One electron on the bare nuclei of C₃H₃Cl (SMILES C=C=CCl)

The 7 nuclei of C₃H₃Cl are fixed by this idealized Z-matrix, in bohr and degrees:
C1
C2 C1 2.45
C3 C2 2.45 C1 180
Cl4 C3 3.2 C2 119
H5 C1 2.05 C2 121 Cl4 0
H6 C1 2.05 C2 121 H5 180
H7 C3 2.05 C2 126 Cl4 180
One nonrelativistic electron in ℝ³ has H = −½Δ − Σ Zᵢ/rᵢ in atomic units. We enclose the deepest levels of this ion, C₃H₃Cl³⁷⁺.

Bounds are rounded outwards (lower ones down, upper ones up). Percentages come from the printed numbers.

Near a nucleus Z, the other 6 attract by Φ + U₁ + U₂ + …, where the multipole Uₗ has the angular mean square (Mₗrˡ)²/(2l+1), so M₁ is the field. Its 1s level should be near e = −Z²/2 − Φ. Distances are shown rounded, but all sums use them unrounded.
Cl4: Φ = 6/7.03 + 6/4.88 + 6/3.2 + 1/7.58 + 1/8.78 + 1/4.47 ≈ 4.426, so e ≈ −148.926. The fields, 0.59 from C3, 0.25 from C2, 0.12 from C1, 0.050 from H7 and 2 more, combine to M₁ = 0.993; M₂ = 0.242 and M₃ = 0.064.

Cutting space into disjoint balls and their exterior, with Neumann conditions, lowers every level. For a nucleus alone in a ball of radius d, the slopes of hydrogen's regular s and p solutions at Zd give floors, in units of Z²: Cl (d = 0.9) has its first two levels above −0.501×289 and −0.126×289; C (d = 0.7) has no level under −0.522×36; H (d = 0.6) has no level under −2.557. In Cl4's ball the others attract by at most Σ Z/(distance − 0.9) ≈ 6/6.13 + 6/3.98 + 6/2.3 + 1/6.68 + 1/7.88 + 1/3.57, which rounds up to 5.7. The exterior's potential is harmonic, so it is lowest on some ball's surface. For each ball, here are that attraction, the floors under its first two levels, and the floor under the potential on its surface.
ball | others | first | second | surface
C1 | 9.3 | −28.1 | – | −17.9
C2 | 11.9 | −30.7 | – | −20.5
C3 | 12.8 | −31.6 | – | −21.4
Cl4 | 5.7 | −150.5 | −42.2 | −24.6
H7 (the worst H) | 11.7 | −14.3 | – | −13.4
So at most one level lies under ρ = −42.2, set by Cl4's second level, and the ground energy is at least −150.5, against −722 for the united atom. The balls tried give no ρ a full hartree above the 1s levels of C, so those aren't enclosed.

With that count, Temple's lower bound lies about σ²/(−42.2 − e) under the energy of a trial function with variance σ². A plain 1s has σ² ≈ M₁²/Z² + 9M₂²/2Z⁴ + 45M₃²/Z⁶. The factor 1 + Σ Uₗ(1/(lZ²) + r/((l+1)Z)), over l ≤ L, cancels those multipoles and gains about 9M₁²/4Z⁴ + 15M₂²/2Z⁶ + 525M₃²/8Z⁸.
Cl4: σ² ≈ 0.993²/289 + 0.242²/18560 + 0.064²/536390 ≈ 0.0034, and with every remainder bounded it is at most 0.0035, costing 0.0035/107 = 3.3×10⁻⁵. Polarizing gains 2.7×10⁻⁵ + 1.8×10⁻⁸ + 3.9×10⁻¹¹, and leaves σ² ≤ 3.4×10⁻⁶, 1.4×10⁻⁸, 5.2×10⁻⁹ for L = 1, 2, 3.

Temple's and Ritz's bounds take 80 ms of interval arithmetic. The table has the level's enclosure without polarization, its widths before rounding as L grows, and the best enclosure.
level | near | L=0 | widths at L=1, 2, 3 | best | width/Φ
1 | Cl4 | [−148.926466, −148.926433] | 3×10⁻⁸, 1×10⁻¹⁰, 5×10⁻¹¹ | [−148.926460553, −148.926460552] | 2×10⁻⁸%

To more digits Cl4's e is in [−148.9264340, −148.9264339], so level 1 lies between 2.65×10⁻⁵ and 2.67×10⁻⁵ below it. The balls' −150.5 was 1.1% too low.